Building Bazley's bound for ¹A₁, ³A₁ and ³B₂ in two electrons on charges 1/2, 3/2, 1/2 and 1/2 (60° rhombus, R = 2.5 bohr)

Two electrons move in the continuum around fixed point charges: X(1), X(2), X(3) and X(4) go round a rhombus of side R, whose angle at X(1) is 60°, where R = 2.5. In atomic units Ĥ = h₁ + h₂ + 1/r₁₂, with h = −∇²/2 − (1/2)/r_X(1) − (3/2)/r_X(2) − (1/2)/r_X(3) − (1/2)/r_X(4). Energies omit the Coulomb energy among the centres, 2·(1/4)/2.5 + 3·(3/4)/2.5 + (1/4)/4.33 ≈ 1.158. The point group is C2v, with X(1) at (0, 2.17, −0.42), X(2) at (0, 0, 0.83), X(3) at (0, −2.17, −0.42) and X(4) at (0, 0, −1.67). In each of the sectors ¹A₁ (totally symmetric), ³A₁ and ³B₂ (transforming like y), the levels are E₀ ≤ E₁ ≤ …, with each multiplet counted once. Which configurations carry the lower bound on E₀?

Bounds are rounded outwards (lower ones down, upper ones up). Gaps and percentages come from the printed numbers.

The states of h below −0.205 are counted by the eigenvalues above 1 of its Birman–Schwinger kernel. Expanding that in 1540 Sturmians, with a bound on the rest, shows that eigenvalue number 31 is at most 0.965, so there are only 30: 13×a₁ + 7×b₂ + 7×b₁ + 3×a₂. Gaussian orbitals |i⟩ approximate those, and 4×a₁ + 2×b₂ + a₂ + 2×b₁ more, marked °, allow for correlation. Bounds on their residuals prove h ≥ Σ eᵢ|i⟩⟨i| − 0.205(1 − P), where P projects on all 39. These are the main ones used below, with their radius about the centre of charge, their mean inverse distance from each kind of centre (which shows where they sit) and their e:

orbital | √⟨r²⟩ | ⟨1/r_X(1)⟩ | ⟨1/r_X(2)⟩ | ⟨1/r_X(4)⟩ | e
1a₁ | 1.36 | 0.41 | 1.48 | 0.43 | −1.7367
2a₁ | 2.30 | 0.44 | 0.55 | 0.71 | −0.9773
1b₂ | 2.56 | 0.53 | 0.46 | 0.39 | −0.9007
3a₁ | 3.4 | 0.35 | 0.45 | 0.31 | −0.6793
4a₁ | 3.6 | 0.36 | 0.34 | 0.39 | −0.5482
2b₂ | 3.8 | 0.32 | 0.33 | 0.31 | −0.5037
5a₁ | 4.4 | 0.27 | 0.32 | 0.31 | −0.4652
6a₁ | 4.8 | 0.24 | 0.27 | 0.30 | −0.4460
3b₂ | 5.4 | 0.25 | 0.25 | 0.22 | −0.4216
7a₁ | 6.7 | 0.19 | 0.24 | 0.17 | −0.3501
7b₂ | 9.4 | 0.15 | 0.15 | 0.14 | −0.2463
13a₁ | 11 | 0.12 | 0.14 | 0.11 | −0.2145
9b₂° | 4.1 | 0.47 | 0.48 | 0.43 | −0.0898
16a₁° | 4.2 | 0.40 | 0.78 | 0.46 | −0.0530
17a₁° | 4.5 | 0.33 | 1.31 | 0.31 | 0.0230

Without repulsion a configuration has its bare energy, the sum of its e. A state with an electron outside P is only known to lie above −1.7367 − 0.205 = −1.9417, a ceiling on every bound from these orbitals. Bazley's projection restores part of the repulsion: by Cauchy–Schwarz, 1/r₁₂ is at least the operator that is (Q r₁₂ Q)⁻¹ on a set Q of configurations and 0 elsewhere, so that replacement lowers every level. A bound is set either by an eigenvalue of the matrix inside Q or by something left outside. Q starts from the lowest configuration. Each later step adds the lowest one outside if that holds the bound down, and otherwise the one that gains most at that step. The first few give a certificate: with their bare energies D on a diagonal and a rounded matrix M ≥ Q r₁₂ Q, completing squares in D + M⁻¹ − x leaves as many negative ones as there are eigenvalues below x. That is done with the exact M⁻¹ and shown rounded, without terms under 0.0005, and rounding M and x can leave it a little below the table's row for the same configurations. The conclusions use each table's last row, and not these short certificates.

¹A₁ has 17·18/2 (a₁⊗a₁) + 9·10/2 (b₂⊗b₂) + 9·10/2 (b₁⊗b₁) + 4·5/2 (a₂⊗a₂) = 253 configurations. From above, 256 correlated Gaussians give −2.7009, which leaves 0.7725 to recover from bare (1a₁)².

added to Q | its bare energy | bound set by | E₀ ≥ | recovered
(1a₁)² | −1.7367 − 1.7367 = −3.4734 | Q's matrix | −2.7980 | 87.4%
1a₁ 3a₁ | −1.7367 − 0.6793 = −2.4160 | Q's matrix | −2.7879 | 88.7%
1a₁ 17a₁° | −1.7367 + 0.0230 = −1.7137 | Q's matrix | −2.7808 | 89.7%
1a₁ 7a₁ | −1.7367 − 0.3501 = −2.0868 | Q's matrix | −2.7769 | 90.2%
1a₁ 13a₁ | −1.7367 − 0.2145 = −1.9512 | Q's matrix | −2.7731 | 90.7%
1a₁ 2a₁ | −1.7367 − 0.9773 = −2.7140 | Q's matrix | −2.7701 | 91.0%
(2a₁)² | −0.9773 − 0.9773 = −1.9546 | Q's matrix | −2.7678 | 91.3%
all 253 |  | Q's matrix | −2.7354 | 95.5%

For the first three, with x = −2.782:

rows of M | rows of M⁻¹, to four decimals | diagonal of D + M⁻¹ − x
1.481  −0.357  −0.220 | 0.7058  0.0886  0.0622 | 0.0144
−0.357  3.164  −0.457 | 0.0886  0.3340  0.0547 | 0.7000
−0.220  −0.457  3.148 | 0.0622  0.0547  0.3299 | 1.3982

The quadratic form is about 1.398(v₃ + 0.044v₁ + 0.039v₂)² + 0.698(v₂ + 0.124v₁)² + 0.0010v₁². Outside Q nothing is below 1a₁ 2a₁ at −2.7140, so E₀ ≥ −2.782, against the table's −2.7808.

³A₁ has 17·16/2 (a₁⊗a₁) + 9·8/2 (b₂⊗b₂) + 9·8/2 (b₁⊗b₁) + 4·3/2 (a₂⊗a₂) = 214 configurations. From above, 256 correlated Gaussians give −2.3347, which leaves 0.3793 to recover from bare 1a₁ 2a₁.

added to Q | its bare energy | bound set by | E₀ ≥ | recovered
1a₁ 2a₁ | −1.7367 − 0.9773 = −2.7140 | 1a₁ 3a₁ | −2.4160 | 78.6%
1a₁ 3a₁ | −1.7367 − 0.6793 = −2.4160 | Q's matrix | −2.3616 | 92.9%
1a₁ 5a₁ | −1.7367 − 0.4652 = −2.2019 | Q's matrix | −2.3591 | 93.6%
2a₁ 3a₁ | −0.9773 − 0.6793 = −1.6566 | Q's matrix | −2.3572 | 94.1%
1a₁ 16a₁° | −1.7367 − 0.0530 = −1.7897 | Q's matrix | −2.3557 | 94.5%
1a₁ 6a₁ | −1.7367 − 0.4460 = −2.1827 | Q's matrix | −2.3541 | 94.9%
2a₁ 4a₁ | −0.9773 − 0.5482 = −1.5255 | Q's matrix | −2.3527 | 95.3%
all 214 |  | Q's matrix | −2.3399 | 98.6%

For the first three, with x = −2.362:

rows of M | rows of M⁻¹, to four decimals | diagonal of D + M⁻¹ − x
2.85  −0.13  −0.46 | 0.3575  0.0141  0.0371 | 0.0055
−0.13  3.28  0.01 | 0.0141  0.3054  0.0008 | 0.2514
−0.46  0.01  4.43 | 0.0371  0.0008  0.2296 | 0.3897

The quadratic form is about 0.390(v₃ + 0.095v₁ + 0.002v₂)² + 0.251(v₂ + 0.056v₁)² + 0.0012v₁². Outside Q nothing is below 1a₁ 4a₁ at −2.2849, so E₀ ≥ −2.362, against the table's −2.3591.

³B₂ has 17·9 (a₁⊗b₂) + 9·4 (b₁⊗a₂) = 189 configurations. From above, 256 correlated Gaussians give −2.2598, which leaves 0.3776 to recover from bare 1a₁ 1b₂.

added to Q | its bare energy | bound set by | E₀ ≥ | recovered
1a₁ 1b₂ | −1.7367 − 0.9007 = −2.6374 | Q's matrix | −2.2863 | 93.0%
1b₂ 3a₁ | −0.9007 − 0.6793 = −1.5800 | Q's matrix | −2.2821 | 94.1%
1a₁ 3b₂ | −1.7367 − 0.4216 = −2.1583 | Q's matrix | −2.2790 | 94.9%
2a₁ 2b₂ | −0.9773 − 0.5037 = −1.4810 | Q's matrix | −2.2780 | 95.2%
1a₁ 9b₂° | −1.7367 − 0.0898 = −1.8265 | Q's matrix | −2.2771 | 95.4%
1a₁ 7b₂ | −1.7367 − 0.2463 = −1.9830 | Q's matrix | −2.2759 | 95.7%
2a₁ 1b₂ | −0.9773 − 0.9007 = −1.8780 | Q's matrix | −2.2753 | 95.9%
all 189 |  | Q's matrix | −2.2657 | 98.4%

For the first three, with x = −2.281:

rows of M | rows of M⁻¹, to four decimals | diagonal of D + M⁻¹ − x
2.86  −0.45  −0.59 | 0.3635  0.0353  0.0401 | 0.0071
−0.45  4.47  0.14 | 0.0353  0.2273  −0.0021 | 0.9283
−0.59  0.14  5.23 | 0.0401  −0.0021  0.1958 | 0.3185

The quadratic form is about 0.928(v₂ + 0.038v₁ − 0.002v₃)² + 0.318(v₃ + 0.126v₁)² + 0.0007v₁². Outside Q nothing is below 1a₁ 2b₂ at −2.2404, so E₀ ≥ −2.281, against the table's −2.2790.

Taking out of the full Q every configuration with an orbital of one symmetry lowers the bounds by:

orbitals | ¹A₁ | ³A₁ | ³B₂
a₁ | 0.7380 (to bare (1a₁)²) | 0.3741 (to bare 1a₁ 2a₁) | 0.3717 (to bare 1a₁ 1b₂)
b₂ | 0.0082 | 0.0020 | 0.3717 (to bare 1a₁ 1b₂)
b₁ | 0.0082 | 0.0013 | 0.0014
a₂ | 0.0002 | under 0.0001 | 0.0014

The full bounds took 28 s. In the vector that attains each (uncertified), the slack comes from the projected repulsion and from replacing h by e. Those two parts reach from the unrounded bound up to that vector's own true energy, and so need not add up to the gap to the Gaussians' upper bound. That gap is also given relative to the ionization energy (the ion's ground energy, from a separate trial function, less this level's upper bound: −1.736 + 2.700 = 0.964 for ¹A₁, −1.736 + 2.334 = 0.598 for ³A₁, −1.736 + 2.259 = 0.523 for ³B₂).

sector | leading weights | true − projected repulsion | ⟨h₁ + h₂⟩ − bare | gap
¹A₁ | (1a₁)² 0.901, 1a₁ 2a₁ 0.060, 1a₁ 3a₁ 0.023 | 0.6814 − 0.6417 = 0.0397 | 0.0048 | 0.0345 (3.6%)
³A₁ | 1a₁ 2a₁ 0.960, 1a₁ 5a₁ 0.013, 1a₁ 6a₁ 0.0080 | 0.3548 − 0.3509 = 0.0039 | 0.0031 | 0.0052 (0.87%)
³B₂ | 1a₁ 1b₂ 0.956, 1a₁ 3b₂ 0.024, 1a₁ 2b₂ 0.010 | 0.3533 − 0.3475 = 0.0058 | 0.0021 | 0.0059 (1.1%)